Classical Heisenberg spins on the Shastry–Sutherland lattice, with J₁, J₂, J₄ and J₅

The infinite Shastry–Sutherland lattice has sites (1,−2), (−2,−1), (2,1), (−1,2), repeated with periods (6,0) and (0,6), with metric R² = x² + y². Each site has a classical unit vector S in three dimensions, and H = Σ J Sᵢ·Sⱼ, counting each pair once, with couplings labelled by symmetry class.

class | R² | example | pairs per site
1 | 8 | (4,−1) to (2,1) | 1/2
2 | 10 | (2,1) to (−1,2) | 2
4 | 32 | (1,−2) to (5,2) | 1/2
5 | 34 | (1,−2) to (−4,1) | 2

Bound the ground-state energy per site, E₀, for (J₁, J₂, J₄, J₅) = (−10, 1, 2, 1), (10, 3, −1, 1), (−4, −4, −3, 3) and (4, −3, 3, 2).

Decimal bounds are rounded outwards (lower ones down, upper ones up). The field that saturates the spins is rounded up, and gaps come from the printed bounds.

The Luttinger–Tisza method relaxes |S| = 1 on every site to ⟨|S|²⟩ = 1 on average. The energy is then a quadratic form in Fourier modes, so E₀ ≥ min λ(k), where λ is the lowest eigenvalue of Λ = ½ Σ J e^(ik·r), summed over the separations r from one sublattice to another. Here k·r = ux + vy, and the sublattices are those of (2,1), (1,−2), (−1,2) and (−2,−1). The nonzero upper entries are
Λ₁₂ = Λ₃₄ = (1/2)J₂(e^(i(−u+3v)) + e^(i(−u−3v))) + (1/2)J₅(e^(i(5u+3v)) + e^(i(5u−3v)))
Λ₁₃ = Λ₂₄ = (1/2)J₂(e^(i(3u+v)) + e^(i(−3u+v))) + (1/2)J₅(e^(i(3u−5v)) + e^(i(−3u−5v)))
Λ₁₄ = (1/2)J₁ e^(i(2u−2v)) + (1/2)J₄ e^(i(−4u+4v))
Λ₂₃ = (1/2)J₁ e^(i(−2u−2v)) + (1/2)J₄ e^(i(4u+4v))

Symmetric points of the zone, with some exact eigenvalues, are:
k₁ = (0°, 0°): (J₁ − 4J₂ + J₄ − 4J₅)/2, (−J₁ − J₄)/2 (×2), (J₁ + 4J₂ + J₄ + 4J₅)/2
k₂ = (30°, 0°)
k₃ = (30°, 30°): (−J₁ − J₄)/2 (×2), (J₁ + J₄)/2 (×2)

For (−10, 1, 2, 1), in terms of each class's mean C = ⟨Sᵢ·Sⱼ⟩, the energy per site is E = −5C₁ + 2C₂ + C₄ + 2C₅ ≥ −10. A squared sum of the spins a, b, c, … of a cluster is never negative, and averaging it over the cluster's symmetry images constrains these means. Brackets give the classes of its pairs. Elaborate squares can do better than simple ones, but are listed only where they match the best bound from λ.
On the triangle a (1,−2), b (2,1), c (5,2) [ab, bc in class 2; ac in 4], ⟨|a + 2b + c|²⟩ = 6 + 8C₂ + 2C₄, so L₁ = 3 + 4C₂ + C₄ ≥ 0.
On the sites of L₁, L₂ = ⟨|a + b + c|²⟩ = 3 + 4C₂ + 2C₄ ≥ 0.
On the triangle a (4,−1), b (2,1), c (−1,2) [ab in 1; bc in 2; ac in 5], ⟨|2a − b + c|²⟩ = 6 − 4C₁ − 2C₂ + 4C₅, so L₃ = 3 − 2C₁ − C₂ + 2C₅ ≥ 0. So E + 33/4 = (1/2)L₁ + (1/4)L₂ + L₃ + 3(1 − C₁) ≥ 0.
In floating point, λ = −8, −6, −4 at the symmetric points. The least found is −8.0298, at k = (8.2°, 0°). A grid of N steps along each reciprocal period misses at most B(2π/N)²/8, where B sums bounds on Λ's second derivatives in those phases. With B = 40/9, the grids N = 8, 64, 8192 (refined only where needed, in interval arithmetic) have the least λ = −8.0290, −8.0298, −8.0298, and so prove E₀ ≥ −8.38, −8.0352, −8.0299, in 0.1 s.
Coplanar spins at azimuth k·r + φ on the site at r (one φ for each sublattice), with k = (0°, −8.2°), φ = (0°, 180°, 156.5°, −23.5°), all at polar angle 90° (as whenever none is given), have C = (0.99233, −0.88002, 0.55484, −0.93148) and E ≤ −8.0298. So −8.0299 ≤ E₀ ≤ −8.0298. Relative to the size of the upper bound, the gaps were 25% (bonds), 2.7% (squares) and 0.0012% (Luttinger–Tisza, all from the grid and rounding). The lower bound used only ⟨|S|²⟩ = 1, so it holds for every mode. The uniform mode has eigenvalue 0, so at magnetization M, E ≥ −8.0299 + 8.0299M², and a field h ≥ 16.06, which adds −hM, saturates the spins.

For (10, 3, −1, 1), E = 5C₁ + 6C₂ − (1/2)C₄ + 2C₅ ≥ −27/2.
On (2,1), (−1,2), (1,4) [bc in 1; ab, ac in 2], L₄ = ⟨|a + b + c|²⟩ = 3 + 2C₁ + 4C₂ ≥ 0.
On a (4,−1), b (2,1), c (−1,2), d (1,4) [ab, cd in 1; bc, bd in 2; ac, ad in 5], ⟨|a + b + c + d|²⟩ = 4 + 4C₁ + 4C₂ + 4C₅, so L₅ = 1 + C₁ + C₂ + C₅ ≥ 0. So E + 13/2 = L₄ + 2L₅ + (1 + C₁) + (1/2)(1 − C₄) ≥ 0.
Here λ = −9/2, −5.8523, −9/2 at the symmetric points. The least found is −5.9614, at k = (13.7°, 13.7°). With B = 46/9, the grids N = 8, 64, 8192 have the least λ = −5.9423, −5.9613, −5.9614, and so prove E₀ ≥ −6.34, −5.9675, −5.9615, in 0.3 s. The eigenvector there would need |S|² = (0.10, 1.90, 1.90, 0.10) on the sublattices.
Coplanar spins with k = (0°, 23.9°), φ = (0°, 180°, 75.7°, −104.3°) have C = (−0.883766, −0.240381, 0.988494, 0.203884) and E ≤ −5.9475. So −5.9615 ≤ E₀ ≤ −5.9475. The gaps were 127% (bonds), 9.3% (squares) and 0.24% (Luttinger–Tisza).

For (−4, −4, −3, 3), E = −2C₁ − 8C₂ − (3/2)C₄ + 6C₅ ≥ −35/2.
On the sites of L₃, L₆ = ⟨|a − b + c|²⟩ = 3 − 2C₁ − 2C₂ + 2C₅ ≥ 0.
On the sites of L₅, L₇ = ⟨|a − 2b + c + d|²⟩ = 7 − 2C₁ − 8C₂ + 4C₅ ≥ 0.
On the sites of L₅, ⟨|a − b + c + d|²⟩ = 4 − 4C₂ + 4C₅, so L₈ = 1 − C₂ + C₅ ≥ 0. So E + 19/2 = (1/2)L₆ + (1/2)L₇ + 3L₈ + (3/2)(1 − C₄) ≥ 0.
Here λ = −11/2, −7.0178, −7/2 at the symmetric points. The least found is −8.8736, at k = (14.3°, 14.3°). With B = 29/3, the grids N = 8, 64, 8192 have the least λ = −8.8566, −8.8705, −8.87357, and so prove E₀ ≥ −9.61, −8.8822, −8.8736. The eigenvector there would need |S|² = (1.27, 0.73, 0.73, 1.27) on the sublattices.
Coplanar spins with k = (14.1°, 14.1°), φ = (0°, 49.1°, −49.1°, 0°) have C = (0.0483, 0.6059, 0.9839, −0.3653) and E ≤ −8.6114. Noncoplanar spins, optimized in the 32-site cell with periods (12,12), (12,−12) (directions not listed), have C = (0.28587, 0.53771, 0.98583, −0.41473) and E ≤ −8.8405. So −8.8736 ≤ E₀ ≤ −8.8405. The gaps were 98% (bonds), 7.5% (squares) and 0.37% (Luttinger–Tisza).

For (4, −3, 3, 2), E = 2C₁ − 6C₂ + (3/2)C₄ + 4C₅ ≥ −27/2.
On (4,−1), (−1,2), (1,4) [bc in 1; ab, ac in 5], L₉ = ⟨|a + b + c|²⟩ = 3 + 2C₁ + 4C₅ ≥ 0.
On the rhombus a (1,−2), b (4,−1), c (2,1), d (5,2) [bc in 1; ab, ac, bd, cd in 2; ad in 4], ⟨|b + c − a − d|²⟩ = 4 + 2C₁ − 8C₂ + 2C₄, so L₁₀ = 2 + C₁ − 4C₂ + C₄ ≥ 0. So E + 6 = 2L₈ + (1/2)L₉ + L₁₀ + (1/2)(1 + C₄) ≥ 0.
Here λ = −7/2, −5.0249, −7/2 at the symmetric points. The least found is −5.4493, at k = (22.6°, 0°). With B = 65/9, the grids N = 8, 64, 8192 have the least λ = −5.44919, −5.44919, −5.44928, and so prove E₀ ≥ −6.01, −5.4579, −5.4493.
Coplanar spins with k = (22.6°, 0°), φ = (0°, 31.8°, 180°, −148.2°) have C = (−0.22495, 0.30465, −0.52101, −0.59749) and E ≤ −5.4492. So −5.4493 ≤ E₀ ≤ −5.4492. The gaps were 148% (bonds), 10% (squares) and 0.0018% (Luttinger–Tisza, all from the grid and rounding).